62 particles with the inverse-cube repulsion 1/r³ in a periodic 2D cell

62 identical classical particles lie in a periodic cell of area 62, which is a square. They and their images interact by v(r) = 1/r³. Enclose e₀, the least value of the energy per particle e.

Bounds, including those on the frustration, are rounded outwards (lower ones down, upper ones up). Gaps come from the printed bounds.

The edges are 7.874, 7.874, and the wave exp(2πik·x) with indices (n₁ n₂) has k² = q/62, where q = n₁² + n₂². Take Ewald's split v = s + w with s = ∫ exp(−τr²) τ^(1/2) dτ/Γ(3/2) over τ > π, and let a hat denote the Fourier transform. Then e = b + ½ Σ s(r) + ½ Σ m ŵ(k). The first sum is over a particle's partners and images, averaged over particles, and the second over k ≠ 0, with m = |Σ exp(2πik·x)|²/3844. The constant is b = [ŵ(0) − w(0)]/2 = 4.18879. Both sums are nonnegative, so e₀ ≥ 4.188.

A Bravais lattice fits if its reciprocal basis has integer indices with determinant ±62. The best found are:
basis | q | first three r (partners) | ½ Σ s | ½ Σ m ŵ | e, at most
(1 8) (8 2) | 65, 68 | 1.024 (2), 1.047 (2), 1.171 (2) | 0.1679 | 0.1090 | 4.4657
(5 6) (7 −4) | 61, 65 | 0.992 (2), 1.024 (2), 1.295 (2) | 0.19319 | 0.12243 | 4.5045
(3 7) (8 −2) | 58, 68 | 0.967 (2), 1.047 (2), 1.308 (2) | 0.2022 | 0.1270 | 4.5180
(7 2) (3 −8) | 53, 73 | 0.925 (2), 1.085 (2), 1.368 (2) | 0.237 | 0.144 | 4.570
The best of 304 numerical descents is lower by 0.0016. A particle's nearest partners average 0.13 at 0.94–0.95, 0.065 at 0.98, 5.42 at 1.00–1.14, 0.13 at 1.15–1.16, 0.065 at 1.18 and 0.065 at 1.25, and its verified energy gives e₀ ≤ 4.4641.

Following Delsarte and Yudin, move a function g(x) = Σ g_k cos(2πk·x)/62 from the first sum to the second. Both stay nonnegative if g lies below s summed over images and g_k ≥ −ŵ(k), and the bound rises by [g₀ − g(0)]/2. Linear programs find g, and Taylor bounds on boxes prove the inequality. Gaps are relative to the 0.275 between b and the upper bound. Unused waves have g_k = 0, so their ½ Σ m ŵ is dropped, which is listed for the best trial on the same scale. The relaxed (dual) optimum can give an unused wave an impossible m ≤ −0.002, and the first with k² < 5.5 is named.
q up to | waves | lower bound | gap | dropped | violated | seconds
20 | 68 | 4.218 | 89% | 39% | m(4 3) = −0.36 | 0.1
41 | 136 | 4.311 | 56% | 39% | m(6 3) = −0.38 | 0.2
68 | 220 | 4.340 | 45% | 21% | m(7 6) = −0.022 | 0.4
137 | 436 | 4.4451 | 6.9% | under 0.1% | m(12 0) = −0.084 | 0.7
208 | 664 | 4.4482 | 5.8% | under 0.1% | m(13 7) = −0.076 | 0.99
306 | 972 | 4.4484 | 5.7% | under 0.1% | m(13 12) = −0.032 | 1.4
So 4.4484 ≤ e₀ ≤ 4.4641.

Some waves of the best certificate, with m averaged over those related by symmetry (uncertified; 0 means zero within the solvers' tolerance):
indices | number | q | k | ŵ | ŵ + g_k | m, relaxed | m, trial
(1 0) | 4 | 1 | 0.127 | 8.18 | 8.99 | 0 | 1×10⁻⁵
(1 1) | 4 | 2 | 0.180 | 6.73 | 7.48 | 0 | 3×10⁻⁶
(2 0) | 4 | 4 | 0.254 | 5.00 | 5.65 | 0 | 1×10⁻⁵
(5 5) | 4 | 50 | 0.898 | 0.133 | 0.0592 | 0 | 0.0002
(6 4) | 8 | 52 | 0.916 | 0.117 | 0.0457 | 0 | 0.0025
(7 2) | 8 | 53 | 0.925 | 0.110 | 0.0398 | 0 | 0.00095
(7 3) | 8 | 58 | 0.967 | 0.0796 | 0.018 | 0 | 0.0075
(6 5) | 8 | 61 | 0.992 | 0.0659 | 0.0095 | 0 | 0.012
(8 0) | 4 | 64 | 1.016 | 0.0546 | 0.0011 | 0 | 0.0003
(7 4) | 8 | 65 | 1.024 | 0.0513 | 0.0023 | 0 | 0.011
(8 1) | 8 | 65 | 1.024 | 0.0513 | 0 | 0.031 | 0.16
(8 2) | 8 | 68 | 1.047 | 0.0426 | 0 | 0.20 | 0.036
(6 6) | 4 | 72 | 1.078 | 0.0333 | 0 | 0.31 | 0.035
(8 3) | 8 | 73 | 1.085 | 0.0313 | 0 | 0.19 | 0.22
(7 5) | 8 | 74 | 1.092 | 0.0294 | 0 | 0.10 | 0.19
(8 4) | 8 | 80 | 1.136 | 0.0204 | 0.00022 | 0 | 0.010
(9 0) | 4 | 81 | 1.143 | 0.0192 | 0 | 0.13 | 0.013
(9 1) | 8 | 82 | 1.150 | 0.0181 | 0 | 0.0058 | 0.012
(7 6) | 8 | 85 | 1.171 | 0.0151 | 0.0034 | 0 | 0.0022
(9 2) | 8 | 85 | 1.171 | 0.0151 | 0.00063 | 0 | 0.018
Over all waves, and from unrounded values, the trial's ½ Σ (ŵ + g_k) m is 43% of the gap, with 3% from (7 3), and its pairs' s − g is the rest.

The infinite triangular crystal has e = 4.4464. This cell provably frustrates it, by between 0.0020 and 0.018 per particle.